Certified correlations of the spin-(1, ½, ½) Heisenberg triangular tube

Each cell n ∈ ℤ has spins aₙ, bₙ and cₙ of lengths 1, ½ and ½ (ħ = 1), and

H = Σₙ [aₙ·aₙ₊₁ + bₙ·bₙ₊₁ + cₙ·cₙ₊₁ + 0.5 (aₙ·bₙ + bₙ·cₙ + aₙ·cₙ)].

Bound the mean of O = cₙ·bₙ₊₁, averaged over n, in every ground state, and then other correlations.

Bounds, including those on probabilities, are rounded outwards (lower ones down, upper ones up). Widths and probabilities come from the printed bounds.

The spectrum of O runs from −0.75 to 0.25. A matrix-product state of bond dimension χ = 48 has energy at most U = −2.5546 per cell. A ground state of H is a trial state for H + tΣₙO, so if that operator's energy is at least L(t), then t⟨O⟩ ≥ L(t) − U.

For t = 2, that operator is the sum of the translates of

K = 0.5 a₁·a₂ + 0.5 a₂·a₃ + b₁·b₂ + c₁·c₂ − 0.1 a₁·b₁ + 0.6 a₂·b₂ + 0.3 b₁·c₁ + 0.2 b₂·c₂ + 0.4 a₁·c₁ + 0.1 a₂·c₂ + 2 c₁·b₂.

The lowest sectors of K begin at −3.181 for total spin 0, −3.604 for 1 and −3.370 for 2. So ⟨O⟩ ≥ (−3.604 + 2.5546)/2 ≥ −0.525.

Averaged over translations, any state's density matrix on the consecutive sites b₁, c₁, a₂, b₂, c₂, a₃, b₃, c₃, a₄ (written b₁…a₄) has equal marginals on its first and last six spins. Minimizing the energy over all such matrices, at round values of t picked with hindsight from the optimization below, gives:

t | L(t) | ⟨O⟩
−50 | −15.045 | ≤ 0.250
−20 | −7.548 | ≤ 0.250
−10 | −5.052 | ≤ 0.250
0.5 | −2.781 | ≥ −0.453
1 | −2.927 | ≥ −0.373
2 | −3.400 | ≥ −0.423

With t optimized for each side, and shown rounded, the interval closes as follows. Each row rests on separate certificates, which are not printed. At infinite t, H drops out, which leaves a bound on O alone, such as an end of its spectrum. Any |t| of 100 or more is also shown as infinite. Widths are fractions of the operator's spectral range.

best cluster tried of each length, by L(0) | L(0) | best t (lower, upper) | ⟨O⟩ | width | time
a₁…c₂ | −3.637 | 3.97, −∞ | −0.677 to 0.25 | 93% | 0.09 s
a₁…a₃ | −3.149 | 2.19, −∞ | −0.506 to 0.25 | 76% | 0.2 s
c₁…a₄ | −2.944 | 1.61, −∞ | −0.426 to 0.25 | 68% | 0.3 s
b₁…a₄ | −2.725 | 1.025, −16 | −0.372 to 0.25 | 62% | 0.9 s

Without any U, b₁…a₄ allows −0.75 to 0.25; with U = −1.87499 (χ = 1), −0.705 to 0.25; with U = −2.193 (χ = 2), −0.601 to 0.25; with U = −2.375 (χ = 4), −0.508 to 0.25; with U = −2.51 (χ = 8), −0.412 to 0.25.

The same method bounds other means. The last two columns, from the density matrix that gives L(0) and from the trial state, are uncertified.

operator | spectral range | proved on b₁…a₄ | width | at L(0) | trial state
aₙ·aₙ₊₁ | 3 | −1.501 to −1.194 | 10% | −1.425 | −1.316
bₙ·bₙ₊₁ | 1 | −0.501 to −0.280 | 22% | −0.463 | −0.413
aₙ·bₙ | 1.5 | −0.826 to 0.266 | 73% | −0.375 | −0.452
bₙ·cₙ | 1 | −0.436 to 0.246 | 68% | 0.001 | 0.081
cₙ·aₙ₊₁ | 1.5 | −0.291 to 0.5 | 53% | 0.294 | 0.352
bₙ·aₙ₊₁ | 1.5 | −0.291 to 0.5 | 53% | 0.294 | 0.352
cₙ·bₙ₊₁ | 1 | −0.372 to 0.25 | 62% | −0.009 | −0.079
cₙ·aₙ₊₂ | 1.5 | −0.700 to 0.290 | 66% | −0.278 | −0.313
bₙ·aₙ₊₂ | 1.5 | −0.700 to 0.290 | 66% | −0.278 | −0.313

These averages over n have consequences. The spins aₙ and aₙ₊₁ are entangled for at least some n, as −1.194 < −1, the limit for separable states. The spins bₙ and bₙ₊₁ are entangled for at least some n, as −0.28 < −0.25, and form a singlet with mean probability 53.0 to 75.1%. The spins aₙ and bₙ add up to ½ with mean probability 15.6 to 88.4%. The signs of ⟨aₙ·bₙ⟩, ⟨bₙ·cₙ⟩, ⟨cₙ·aₙ₊₁⟩, ⟨bₙ·aₙ₊₁⟩, ⟨cₙ·bₙ₊₁⟩, ⟨cₙ·aₙ₊₂⟩ and ⟨bₙ·aₙ₊₂⟩ stay open.